Cutting planes from counting electrons and coupling spins: 7 electrons in 7 orbitals of the radical C=C([O])O with its O3–C2–O4–H7 dihedral at 120°

The radical C₂H₃O₂ (SMILES C=C([O])O, with its heavy atoms numbered from the left), turned about its C2–O4 bond so that the dihedral O3–C2–O4–H7 is 120° (from 0°). Bond lengths in Å: C2–O3 1.22; C2–O4 1.35. We keep 7 electrons in 7 localized ROHF/6-31G orbitals of the doublet, and freeze the other 24. Filled in the mean field: 1 = σ(C2–O3), 2 = σ(C2–O4), 3 = π(C2–O3). Half filled: 4 = p(C1). Empty: 5 = π*(C2–O3), 6 = σ*(C2–O4), 7 = σ*(C2–O3).

H = Σ h_pq E_pq + ½ Σ (pq|rs)(E_pq E_rs − δ_qr E_ps), where E_pq = a_p†a_q + b_p†b_q, and a and b annihilate up and down electrons. Our bounds are for this finite model, defined by these rounded integrals, with h_pq = h_qp, (pq|rs) = (qp|rs) = (rs|pq) and all others zero. Repulsion integrals under 12 were replaced by their mean field. All energies are in millihartree.
h11 = −4406, h22 = −3673, h33 = −3233, h44 = −2098, h55 = −2818, h66 = −2612, h77 = −2780, h12 = −94, h16 = −42, h17 = 65, h23 = 9, h24 = −1, h26 = −273, h27 = −73, h34 = 134, h35 = −80, h45 = −370, h46 = −1, h56 = −16, h67 = −93
(11|11) = 895, (11|22) = 401, (11|33) = 616, (11|44) = 298, (11|55) = 546, (11|66) = 468, (11|77) = 765, (22|22) = 834, (22|33) = 349, (22|44) = 269, (22|55) = 438, (22|66) = 712, (22|77) = 424, (33|33) = 557, (33|44) = 289, (33|55) = 489, (33|66) = 392, (33|77) = 569, (44|44) = 497, (44|55) = 338, (44|66) = 285, (44|77) = 303, (55|55) = 521, (55|66) = 476, (55|77) = 541, (66|66) = 681, (66|77) = 486, (77|77) = 712
(13|13) = 70, (15|15) = 25, (16|16) = 18, (17|17) = 179, (25|25) = 18, (26|26) = 179, (27|27) = 14, (34|34) = 42, (35|35) = 135, (36|36) = 12, (37|37) = 31, (45|45) = 58, (56|56) = 30, (57|57) = 41, (67|67) = 32
(11|16) = −19, (11|17) = −88, (11|26) = 95, (11|27) = 27, (11|34) = −75, (11|35) = −40, (11|45) = 92, (11|67) = 15, (22|16) = 30, (22|17) = 74, (22|26) = −84, (22|27) = −13, (22|34) = 14, (22|35) = 97, (22|45) = 39, (22|67) = 18, (33|17) = −70, (33|26) = 66, (33|27) = 16, (33|34) = −71, (33|35) = −63, (33|45) = 83, (44|17) = 14, (44|26) = 33, (44|34) = 47, (44|35) = 12, (44|45) = −76, (44|67) = −18, (55|17) = 16, (55|26) = 80, (55|34) = −18, (55|35) = 35, (55|45) = 52, (66|16) = 19, (66|17) = 77, (66|26) = −18, (66|35) = 94, (66|45) = 46, (77|16) = −15, (77|17) = −55, (77|26) = 96, (77|27) = 17, (77|34) = −57, (77|35) = −17, (77|45) = 83
(12|67) = 13, (13|14) = −15, (13|25) = 12, (13|47) = 13, (13|56) = 13, (13|57) = 46, (15|37) = 27, (16|67) = 18, (17|26) = 29, (17|34) = 52, (17|35) = 118, (17|45) = −25, (17|67) = −13, (23|56) = 14, (25|36) = 12, (25|56) = 20, (26|35) = 29, (27|67) = 17, (34|35) = 57, (34|45) = −36, (35|45) = −19, (36|56) = 16, (56|57) = 13

How far can a lower bound on the energy E of the lowest doublet be raised by linear inequalities that can be derived by hand, with no new matrix conditions? The variational 2-RDM (two-electron reduced density matrix) lower bound, or bootstrap, is a semidefinite program. Its unknowns are the one- and two-body moments (expectation values), and it minimizes ⟨H⟩ under conditions that the true state meets. The moments that it finds, the minimizer, need not be those of any state. They can be taken real, and averaged over spin rotations. For an open shell, averaging over rotations makes the program smaller but the bound weaker. We start with the sum rules ⟨N⟩ = 7, ⟨E_pq N⟩ = 7⟨E_pq⟩ and ⟨S²⟩ = ¾, and with ⟨O†O⟩ ≥ 0 for every O that removes two electrons (the P condition), adds two (Q) or moves one (G). At each step we try several further conditions, and keep the cheapest that gains at least half as much as the best.

For orbital 1, say, α1 = a1†a1, β1 = b1†b1, α1′ = 1 − α1, n1 = E11, m1 = 2 − n1, S1 is its spin, and z1, s1 and d1 project on zero, single and double occupation. A configuration lists the number of electrons in each orbital. The upper bound comes from a trial state, here the lowest doublet eigenvector, at −15516.312. Its main configurations, with their weights rounded down, are 2221000 94.1%, 2201200 1.7%, 2211100 1.4%, 1211101 0.67%, 2021020 0.52%, 2202100 0.47%. Numbers are computed in floating point unless they are called proved. Proved bounds are rounded outwards. Unproved energies and gains can be off by 1 in their last digit, as we round them so that they add up. Working uses the printed numbers, an expectation value given without working uses the unrounded moments, and a 0 may be a small number rounded.

Step 1. P, Q and G give −15525.890, which leaves a gap of 9.578. We show a few of the moments, rounded, in units of 10⁻⁴. We mostly pick ones that differ a lot from the trial state's, or that a test below depends on.
moment | meaning | trial state | minimizer
d5 | π*(C2–O3) doubly occupied | 186 | 288
d7 | σ*(C2–O3) doubly occupied | 32 | 46
z2 | σ(C2–O4) empty | 57 | 72
S2·S4 | spin correlation of σ(C2–O4) and p(C1) | 0 | 32
S4·S5 | spin correlation of p(C1) and π*(C2–O3) | −109 | −203
S5·S7 | spin correlation of π*(C2–O3) and σ*(C2–O3) | −26 | −43
E51E73 | electrons from σ(C2–O3) to π*(C2–O3) and from π(C2–O3) to σ*(C2–O3) | 185 | −127
Against the trial state, the minimizer changes the terms of H that move no electrons by +13.22. Among the others, it saves most on moving two electrons from σ(C2–O3) and π(C2–O3) to π*(C2–O3) and σ*(C2–O3) (−5.35), then an electron from π(C2–O3) to π*(C2–O3) (−5.17), then an electron from p(C1) to π*(C2–O3) (−2.60).

To find the numbered tests, we scan thousands of simple inequalities at the minimizer, and pick a few that it breaks, favouring short ones with a large estimated gain. For contrast, we sometimes add one that it meets.

(1) W = S2·S7 − 2 S2·S4 vanishes unless σ(C2–O4) has an unpaired electron. If only orbital 7 has one too, W ≥ −¾, and if only 4 has, W ≥ −½. If both have, W is −¼ in the quartet and ¼ ± ½√7 in the doublets. So, rounding down, W ≥ −(9/8) s2.
⟨(9/8) s2 + S2·S7 − 2 S2·S4⟩ = (9/8)(3) + (−4) − 2(32) ≈ −65, which is impossible. The trial state gives 12.2. Mixing in 65/77.2 ≈ 84% of the trial state would repair it, so alone it can close at most that much of the gap.

(2) Let F be the part of H on σ(C2–O4), π(C2–O3) and σ*(C2–O4), with the mean field of electrons outside (2 in orbital 1, 1 in orbital 4), which makes h22 = −2602, h33 = −1803, h66 = −1409, h23 = 9, h26 = −50 and h36 = 0.
Diagonalizing it for each number of electrons and spin that can occur there, and rounding down to eighths, shows that F is at least: (0, 0) 0, (1, ½) −2604.25, (2, 0) −4410.375, (2, 1) −4056.25, (3, ½) −5496, (3, 3/2) −4552, (4, 0) −6036.625, (4, 1) −5266.25, (5, ½) −5415.375, (6, 0) −4126.
With X = n2 + n3 + n6 − 4 and T = S2 + S3 + S6, it follows that F ≥ L = −6036.625 − 180 X + 316 X² + 58 T². This is a subsystem constraint.
As plain numbers, the minimizer has ⟨F⟩ = −5969.55, ⟨X⟩ = −0.0861, ⟨X²⟩ = 0.1557 and ⟨T²⟩ = 0.022, so ⟨F − L⟩ = −5969.55 + 6036.625 + 180(−0.0861) − 316(0.1557) − 58(0.022) ≈ 1.1, so it holds. The trial state gives 2.11.

(3) The spin of σ*(C2–O3) can't pair fully with σ(C2–O3) and π*(C2–O3) at once. They have spin j ≤ 1, and its product with a spin ½ is at least −(j + 1)/2. So S7·(S1 + S5) ≥ −s7.
⟨s7 + S1·S7 + S5·S7⟩ = 81 + (−57) + (−43) = −19, which is impossible. The trial state gives 6.3. So alone it can close at most 19/25.3 ≈ 75% of the gap.

(4) The spin of p(C1) can couple to σ(C2–O4) only while that holds one electron, and S2·S4 is −¾ in a singlet and ¼ in a triplet. So S2·S4 ≤ ¼ s2.
⟨¼ s2 − S2·S4⟩ = ¼(3) − 32 ≈ −31, which is impossible. The trial state gives 2.9.

A triangle inequality says that the probabilities of an occupation pattern on three spin orbitals and of its opposite have a nonnegative sum.
A condition's cost is its number of Lagrange multipliers: one for an equation or inequality, and r(r + 1)/2 for each spin block with r rows, which makes 3724 for P, Q and G. Its gain is the rise in the bound when we add it and solve again.
condition | cost | gain
(1) alone | 1 | 0.138
(3) alone | 1 | 0.187
(4) alone | 1 | 0.133
(4) for every choice of orbitals | 42 | 0.503
(3) for every choice of orbitals | 105 | 0.571
(1) for every choice of orbitals | 210 | 0.583
all triangle inequalities | 728 | 0.882
We keep (4) for every choice of orbitals, and the gap falls to 9.075.

Step 2.
moment | meaning | trial state | minimizer
d7 | σ*(C2–O3) doubly occupied | 32 | 44
z1 | σ(C2–O3) empty | 30 | 42
m2m3 | holes in σ(C2–O4) times holes in π(C2–O3) | 17 | 124
m2n5 | holes in σ(C2–O4) times electrons in π*(C2–O3) | 17 | 154
E51E73 | electrons from σ(C2–O3) to π*(C2–O3) and from π(C2–O3) to σ*(C2–O3) | 185 | −105

(5) X = β3′ + α6 − α2′ takes integer values, so X(X − 1) ≥ 0.
⟨½X(X − 1)⟩ = ⟨α2′ − α2′β3′ − α2′α6 + β3′α6⟩ = 71 − 33 − 70 + 15 = −17, which is impossible. The trial state gives 1.1.

(6) The spin of σ(C2–O3) can't pair fully with π(C2–O3) and σ*(C2–O3) at once. They have spin j ≤ 1. So S1·(S3 + S7) ≥ −s1.
⟨s1 + S1·S3 + S1·S7⟩ = 86 + (−40) + (−57) = −11, which is impossible. The trial state gives 5. So alone it can close at most 11/16 ≈ 69% of the gap.

(7) W = 8 S1·S7 + 3 S5·S7 vanishes unless σ*(C2–O3) has an unpaired electron. If only orbital 1 has one too, W ≥ −6, and if only 5 has, W ≥ −9/4. If both have, W is 11/4 in the quartet and −25/4 or ¾ in the doublets. So W ≥ −(25/4) s7.
⟨(25/4) s7 + 8 S1·S7 + 3 S5·S7⟩ = (25/4)(82) + 8(−57) + 3(−40) = −63.5, which is impossible. The trial state gives 33. So alone it can close at most 63.5/96.5 ≈ 66% of the gap.

condition | cost | gain
(5) alone | 1 | 0.210
(6) alone | 1 | 0.068
(7) alone | 1 | 0.107
(5), (6) and (7) | 3 | 0.550
(5) for every choice of orbitals | 105 | 0.430
(6) for every choice of orbitals | 105 | 0.260
(7) for every choice of orbitals | 210 | 0.363
(1) for every choice of orbitals | 210 | 0.083
all triangle inequalities | 728 | 0.669
The last addition has cut the gain of (1) for every choice of orbitals from 0.583 to 0.083. We keep (5), (6) and (7), and the gap falls to 8.525.

Step 3. The unit is now 10⁻⁵.
moment | meaning | trial state | minimizer
d5 | π*(C2–O3) doubly occupied | 1859 | 2685
z1 | σ(C2–O3) empty | 300 | 416
m1n7 | holes in σ(C2–O3) times electrons in σ*(C2–O3) | 2009 | 2546
S1·S4 | spin correlation of σ(C2–O3) and p(C1) | −20 | 221
E71E53 | electrons from σ(C2–O3) to σ*(C2–O3) and from π(C2–O3) to π*(C2–O3) | −14724 | −16255

(8) W = 8 S1·S7 + 5 S1·S3 vanishes unless σ(C2–O3) has an unpaired electron. If only orbital 7 has one too, W ≥ −6, and if only 3 has, W ≥ −15/4. If both have, W is 13/4 in the quartet and −27/4 or ¼ in the doublets. So W ≥ −(27/4) s1.
⟨(27/4) s1 + 8 S1·S7 + 5 S1·S3⟩ = (27/4)(885) + 8(−598) + 5(−286) ≈ −240, which is impossible. The trial state gives 162. So alone it can close at most 240/402 ≈ 60% of the gap.

(9) X = β4 + α7 − α1′ takes integer values, so X(X − 1) ≥ 0.
⟨½X(X − 1)⟩ = ⟨α1′ − α1′β4 − α1′α7 + β4α7⟩ = 858 − 521 − 836 + 372 = −127, which is impossible. The trial state gives 58. So alone it can close at most 127/185 ≈ 69% of the gap.

condition | cost | gain
(8) alone | 1 | 0.073
(9) alone | 1 | 0.198
(8) and (9) | 2 | 0.257
(9) for every choice of orbitals | 105 | 0.245
(8) for every choice of orbitals | 210 | 0.143
(1) for every choice of orbitals | 210 | 0.035
all triangle inequalities | 728 | 0.281
We keep (9) alone, and the gap falls to 8.327.

Step 4. The unit is now 10⁻⁴.
moment | meaning | trial state | minimizer
d5 | π*(C2–O3) doubly occupied | 186 | 264
m3n5 | holes in π(C2–O3) times electrons in π*(C2–O3) | 1049 | 1290
S3·S4 | spin correlation of π(C2–O3) and p(C1) | −15 | 20
E53 | an electron from π(C2–O3) to π*(C2–O3) | 454 | 465
E51E73 | electrons from σ(C2–O3) to π*(C2–O3) and from π(C2–O3) to σ*(C2–O3) | 185 | 4
Against the trial state, the minimizer changes the terms of H that move no electrons by +10.17. Among the others, it saves most on moving two electrons from σ(C2–O3) and π(C2–O3) to π*(C2–O3) and σ*(C2–O3) (−3.94), then an electron from π(C2–O3) to π*(C2–O3) (−3.71), then a pair from π(C2–O3) to π*(C2–O3) (−2.77).

(10) X = β4 + β5 − α3′ takes integer values, so X(X − 1) ≥ 0.
⟨½X(X − 1)⟩ = ⟨α3′ − α3′β4 − α3′β5 + β4β5⟩ = 407 − 245 − 320 + 146 = −12, which is impossible. The trial state gives 33. So alone it can close at most 12/45 ≈ 27% of the gap.

condition | cost | gain
(10) alone | 1 | 0.044
(10) for every choice of orbitals | 105 | 0.047
(8) for every choice of orbitals | 210 | 0.122
all triangle inequalities | 728 | 0.083
We keep (8) for every choice of orbitals, and the gap falls to 8.205.

Step 5.
moment | meaning | trial state | minimizer
d5 | π*(C2–O3) doubly occupied | 186 | 264
m1n7 | holes in σ(C2–O3) times electrons in σ*(C2–O3) | 201 | 254
m3n7 | holes in π(C2–O3) times electrons in σ*(C2–O3) | 100 | 184
S3·S4 | spin correlation of π(C2–O3) and p(C1) | −15 | 19
E51E73 | electrons from σ(C2–O3) to π*(C2–O3) and from π(C2–O3) to σ*(C2–O3) | 185 | 36

(11) X = α1′ + β1′ + β3′ − α7 − β7 takes integer values, so X(X − 1) ≥ 0.
⟨½X(X − 1)⟩ = ⟨α7 + β7 + α1′β1′ + α1′β3′ + β1′β3′ − α1′α7 − β1′α7 − α1′β7 − β1′β7 − β3′α7 − β3′β7 + α7β7⟩ = 87 + 87 + 41 + 48 + 31 − 83 − 44 − 44 − 83 − 53 − 39 + 43 = −9, which is impossible. The trial state gives 4. So alone it can close at most 9/13 ≈ 69% of the gap.

condition | cost | gain
(11) alone | 1 | 0.033
(11) for every choice of orbitals | 105 | 0.039
(10) for every choice of orbitals | 105 | 0.058
all triangle inequalities | 728 | 0.120
We keep all triangle inequalities, and the gap falls to 8.085.

Erdahl's T1 condition is ⟨O†O + OO†⟩ ≥ 0 for any sum O of products of three annihilators. The three-body terms cancel. T2 is like T1, but for products of a creator followed by two annihilators. T2′ extends T2 by letting each of its two squares add its own single annihilators, on any of the same orbitals, to O.
These five additions cost 984, and close 16% of the gap. Leaving out each addition in turn would lose 0.009, 0.000, 0.000, 0.159 and 0.120. So (5), (6) and (7), for one, could now be dropped. For comparison, P, Q and G would leave 1.756 with all of T1 at a cost of 6958, or 0.224 with all of T2′ at a cost of 74781. On top of all of T2′, our inequalities would add next to nothing.

For the member of the multiplet with Sz = S, which S₊ annihilates, instead of the average over rotations, P, Q and G alone would cost 10675 and leave an energy gap of 4.986.

For the conditions that we kept, the Lagrange multipliers write H as a constant plus terms with nonnegative expectation values (a sum-of-squares certificate, too long to print). Rounding them and the trial state, checking in exact arithmetic and rounding the result outwards proves −15524.398 ≤ E ≤ −15516.311.
Evaluating the certificate in the trial state shows where the remaining gap is, rounded so as to add up: 1.146 in P, 1.350 in Q, 4.971 in G, 0.041 in (4) for every choice of orbitals, 0.014 in (5), (6) and (7), 0.201 in (8) for every choice of orbitals and 0.362 in all triangle inequalities. The other condition has under 0.001.